Is there a gap in a four-state chain with the moves 02 ↔ 20, 03 ↔ 11, 13 ↔ 32 and 23 ↔ 31?

Each site of an infinite chain has the states |0⟩, |1⟩, |2⟩, |3⟩, and H = Σhᵢ, where hᵢ acts on 2 consecutive sites as 2P₁ + 3P₂ + 2P₃ + P₄ + (1/2)P₅, with orthogonal projectors on
P₁: 2|02⟩ − 3|20⟩
P₂: |03⟩ − 2|11⟩
P₃: |13⟩ − 2|32⟩
P₄: |23⟩ − 3|31⟩
P₅: the span of |10⟩, |22⟩, |30⟩
Bound Δ, the infimum of the positive spectrum over all finite defects and domain walls between zero-energy states.

All bounds are rounded outwards (lower ones down, upper ones up).

The moves conserve the count N(1) + N(2) + 2N(3). Up to period 3, the repeating patterns on which no term acts are 0, 3 and 12.

Upper bounds. H maps a finite defect in such patterns only to other shapes and positions of it, and any positive level among these is at least Δ (z is the Bloch phase per step, tried at ±1). A search of hundreds of defects for low levels gave these examples:
- …333 000… cannot move. On it H = 1/2.
- …333 1 333… and …333 2 333… form a closed class, which travels in steps of 2. On it 10H = [[13,−3−8z⁻¹], [−3−8z,17]]. At z = 1 the lowest level is (3 − √5)/2 ≤ 0.3820.
- …000 2 000… only hops, in steps of 1. On it 13H = 26 − 12z − 12z⁻¹. At z = 1 this is 2/13.
- …000 333… reaches more than 1000 shapes. Keeping 3, 10, 40, 200, 1000 of them, always adding the narrowest neighbour (widths up to 3, 4, 5, 6, 7), and minimizing ⟨H²⟩/⟨H⟩, which ignores zero modes, gives Δ ≤ 0.841, 0.198, 0.0735, 0.0132, 0.00730.

On 3 sites, h₁+h₂ splits the strings on which it acts into connected classes. Those with the lowest nonzero levels are:
010 (and 8 more with this spectrum): 1/2
022 202 220: [[29,−24,0], [−24,52,−24], [0,−24,49]]/26, characteristic polynomial 676x³ − 3380x² + 4325x − 1114, eigenvalues 0.343, 1.54, 3.12
023 031 103 111 203 211: [[93,−39,0,0,−120,0], [−39,195,0,−156,0,0], [0,0,143,−156,0,0], [0,−156,−156,624,0,0], [−120,0,0,0,258,−156], [0,0,0,0,−156,312]]/130, eigenvalues 0.0104, 0.580, 1.28, 1.60, …
030 110: [[11,−12], [−12,29]]/10, eigenvalues 1/2, 7/2
033 113 132 322: [[6,−12,0,0], [−12,28,−8,0], [0,−8,20,−8], [0,0,−8,21]]/10, characteristic polynomial 250x⁴ − 1875x³ + 4275x² − 2840x + 12, eigenvalues 0.00425, 1.16, 2.60, 3.74
102 120: [[29,−24], [−24,36]]/26, characteristic polynomial 26x² − 65x + 18, eigenvalues (65 − √2353)/52, (65 + √2353)/52
130 302 320: [[117,0,−104], [0,145,−120], [−104,−120,388]]/130, characteristic polynomial 260x³ − 1300x² + 1437x − 394, eigenvalues 0.421, 1.01, 3.57
223 231 303 311: [[6,−3,0,0], [−3,10,0,−3], [0,0,11,−12], [0,−3,−12,33]]/10, characteristic polynomial 400x⁴ − 2400x³ + 3860x² − 2238x + 423, eigenvalues 0.411, 0.576, 1.16, 3.85

Lower bounds. Let εₘ be the least nonzero level of m consecutive terms with open ends. Terms more than 1 apart commute, so their products are ≥ 0, and ‖h‖ ≤ 3. Squaring the block and adding its translates, as Knabe did, then gives Δ ≥ (mεₘ − 3)/(m − 1), which no length below makes positive. A semidefinite program also looks for a γ for which H² − γH splits into positive m-term pieces and positive distant products, so Δ ≥ γ.
m | largest matrix | εₘ ≥ | in the class of | unknowns in the program | γ | seconds
2 | 6 | 0.00425 | 033 | 7 | fails (≈ −2.1) | 0.04
3 | 16 | 0.000114 | 0133 | 92 | fails (≈ −0.042) | 0.2
4 | 52 | 0.000003 | 01233 | 849 | fails (≈ −0.0018) | 1
5 | 184 | 0.00000009 | 012133 | 8658 | none | 137

So Δ ≤ 0.00730, and none of these lower bounds is positive.